Moment hierarchy for the spin-1/2 XY model in a field on the rhombohedral lattice, J = (1, 0.2), h = 2.5

Spins 1/2 with Pauli matrices X, Y, Z sit on the infinite rhombohedral lattice (triangular layers in ABC stacking). Its 3D cell has one site (A), and A(1,−1,0) is A shifted by (1,−1,0) cells. Each cell's six bonds form two symmetry classes:
class 1, J₁ = 1: A–A(1,−1,0), A–A(1,0,1), A–A(0,1,1) (in a layer, making sheets)
class 2, J₂ = 0.2: A–A(1,0,0), A–A(0,1,0), A–A(0,0,1) (between layers, making a connected net)
H = Σ J (XᵢXⱼ + YᵢYⱼ) − h Σ Zᵢ counts each bond once, with h = 2.5. Bound the ground-state energy per site, e.

Bounds and proved ranges are rounded outwards (lower ends down, upper ends up), and a tiny safety margin can shift even round values. Gaps and percentages come from the printed numbers.

Let t₁, t₂ be the means of ⟨XX + YY⟩ over each class and m that of ⟨Z⟩ over the sites. Then e = 3t₁ + 0.6 t₂ − 2.5 m. Averaged over spin rotations about z, a bond has ⟨XX⟩ = ⟨YY⟩ = t/2. Squares give a first bound. Products are symmetrized, so that anticommuting strings cancel, and a string outside H is bounded by ±1.
Call A site 0 and A(1,−1,0), A(−1,1,0), A(1,0,1), A(−1,0,−1), A(0,1,1), A(0,−1,−1), A(1,0,0), A(−1,0,0), A(0,1,0), A(0,−1,0), A(0,0,1), A(0,0,−1) sites 1 to 12, with T₁ = X₀X₁+X₀X₂+X₀X₃+X₀X₄+X₀X₅+X₀X₆+Y₀Y₁+Y₀Y₂+Y₀Y₃+Y₀Y₄+Y₀Y₅+Y₀Y₆, T₂ = X₀X₇+X₀X₈+X₀X₉+X₀X₁₀+X₀X₁₁+X₀X₁₂+Y₀Y₇+Y₀Y₈+Y₀Y₉+Y₀Y₁₀+Y₀Y₁₁+Y₀Y₁₂ and T₃ = Z₀. For V = −1.76 − 0.18 T₁ − 0.03 T₂ + T₃,
  0 ≤ V² = 3.0976 + 0.6336 T₁ + 0.1056 T₂ − 3.52 T₃ + 0.0324 T₁² + 0.0108 T₁T₂ − 0.36 T₁T₃ + 0.0009 T₂² − 0.06 T₂T₃ + T₃².
On average T₁ = 6t₁, T₂ = 6t₂, T₃ = m, T₁² ≤ 60 + 12t₁, T₁T₂ ≤ 48 + 12t₂, T₁T₃ = 0, T₂² ≤ 60 + 12t₁, T₂T₃ = 0 and T₃² = 1, so 4.2012 t₁ + 0.7632 t₂ − 3.52 m ≥ −6.614.
Multiplying by 0.7102 gives e ≥ −4.69727 + R, with the remainder R = 0.01631 t₁ + 0.05798 t₂ − 0.0001 m (rounded away from zero). Since t₁ ≥ −2, t₂ ≥ −2 and m ≤ 1, R ≥ −0.14868. So e ≥ −4.8460.

Any state bounds e from above. These repeat a unit along the given cell vectors, perhaps with commuting or disjoint gates on top, so that interval arithmetic can evaluate them on the infinite lattice.
optimized unit | repeated by | e ≤
eleven unentangled spins | (2,1,0) (1,0,2) (1,−2,−1) | −2.5429
three spins with 18 commuting gates exp(−iθSᶻSᶻ), one a bond, in local axes | (1,0,0) (1,−1,1) (0,1,2) | −2.5519
one 15-site cluster | (2,−1,2) (1,2,1) (1,−1,−2) | −2.5231
one 15-site cluster joined by three 4-site and one 3-site gate | (2,−1,2) (1,2,1) (1,−1,−2) | −2.5259

The matrix ⟨P†Q⟩ over any list of operators is positive semidefinite in every state. A ground state averaged over symmetries keeps its energy, so entries can be equated under translations and 12 point operations, and many vanish or coincide by spin symmetries and time reversal. Optimizing over the remaining entries, or moments, is a semidefinite program, whose dual certificate is verified in interval arithmetic. The list is centred on A, with 1 included, and reach is the sum of an operator's sites' distances from the centre, in bonds. For example, with A, A(1,−1,0), A(1,0,0), A(−1,1,0) as sites 0 to 3, the matrix's real part includes
P \ Q | X₀ | X₁ | X₂ | iZ₀Y₂ | iZ₀Y₃
X₀ | 1 | (1/2)t₁ | (1/2)t₂ | (1/2)t₂ | (1/2)t₁
X₁ | (1/2)t₁ | 1 | (1/2)t₂ | 0 | 0
X₂ | (1/2)t₂ | (1/2)t₂ | 1 | −⟨Z₀Z₂⟩ | 0
iZ₀Y₂ | (1/2)t₂ | 0 | −⟨Z₀Z₂⟩ | 1 | ⟨Y₂Y₃⟩
iZ₀Y₃ | (1/2)t₁ | 0 | 0 | ⟨Y₂Y₃⟩ | 1

rung | operators added (how many) | moments | e ≥ | relative gap to −2.5519 | uncertified t₁, t₂, m | seconds
1 | X, Y, Z to reach 1 (39); H's own bond strings to reach 1 (24) | 28 | −2.8831 | 13% | −0.70, −0.10, 0.29 | <0.1
2 | X, Y, Z to reach 2 (165); H's own bond strings to reach 2 (72) | 209 | −2.8652 | 12% | −0.67, −0.11, 0.32 | 0.4
3 | other Pauli strings on bonds to reach 2 (252) | 632 | −2.6694 | 4.6% | −0.39, −0.10, 0.57 | 2
4 | X, Y, Z to reach 3 (441); H's own bond strings to reach 3 (240) | 1492 | −2.6507 | 3.9% | −0.36, −0.09, 0.61 | 12

Starting from rung 3's −2.6694, each group of operators is either dropped or extended by one shell, and the extensions' gains were used to choose rung 4:
operators | e ≥ if dropped | next reach (how many) | moments | e ≥ if extended
X, Y, Z | −2.7435 | 3 (441) | 1050 | −2.6662
H's own bond strings | −2.7495 | 3 (240) | 1049 | −2.6525
other Pauli strings on bonds | −2.8652 | not run | – | –
Dropping other Pauli strings on bonds costs most, 0.1958 or 167% of that rung's gap. Of the extensions that were run, that of H's own bond strings gains most, 0.0169 or 14% of that rung's gap.

Rung 4 raises the −4.8460 worked out above to −2.6507, with a separate certificate that isn't printed. So −2.6507 ≤ e ≤ −2.5519, which is 0.0090 to 0.1078 below the unentangled state's −2.5429. Diagonalizing 15 sites with periods (2,−1,2) (1,2,1) (1,−1,−2) gives an uncertified −2.5436, which the upper bound rules out for the infinite lattice. Minimizing and maximizing a mean under rung 3 and e ≤ −2.5519 bounds it too.
symmetry-averaged mean | rung 4, uncertified | best trial state | proved range
t₁ | −0.359 | −0.185 | −0.528 to −0.094
t₂ | −0.090 | −0.001 | −0.286 to 0.098
m | 0.608 | 0.798 | 0.353 to 0.904
XX on A–A(1,1,1) (2 steps) | 0.083 | not run | −0.132 to 0.378
XX on A–A(1,1,0) (2 steps) | 0.042 | not run | −0.142 to 0.147
XX on A–A(2,1,1) (3 steps) | −0.037 | not run | −0.160 to 0.114
XX on A–A(2,−2,1) (3 steps) | −0.092 | not run | not run

At other values of h, rung 3 and a state with commuting gates, its repeating unit and angles chosen afresh for each row, give these bounds, beside the rung's uncertified means:
h | e ≥ | e ≤ | relative gap | t₁ | t₂ | m | XX on A–A(1,1,1)
1 | −2.0452 | −1.7418 | 17% | −0.56 | −0.17 | 0.25 | 0.18
1.5 | −2.1989 | −1.9298 | 14% | −0.52 | −0.16 | 0.36 | 0.18
2 | −2.4066 | −2.1981 | 9.5% | −0.46 | −0.14 | 0.47 | 0.15
3 | −3.0078 | −2.9999 | 0.26% | −0.20 | −0.03 | 0.80 | 0.03
3.5 | −3.5001 | −3.4999 | 0.0057% | 0.00 | 0.00 | 1.00 | 0.00
4.5 | −4.5001 | −4.4999 | 0.0044% | 0.00 | 0.00 | 1.00 | 0.00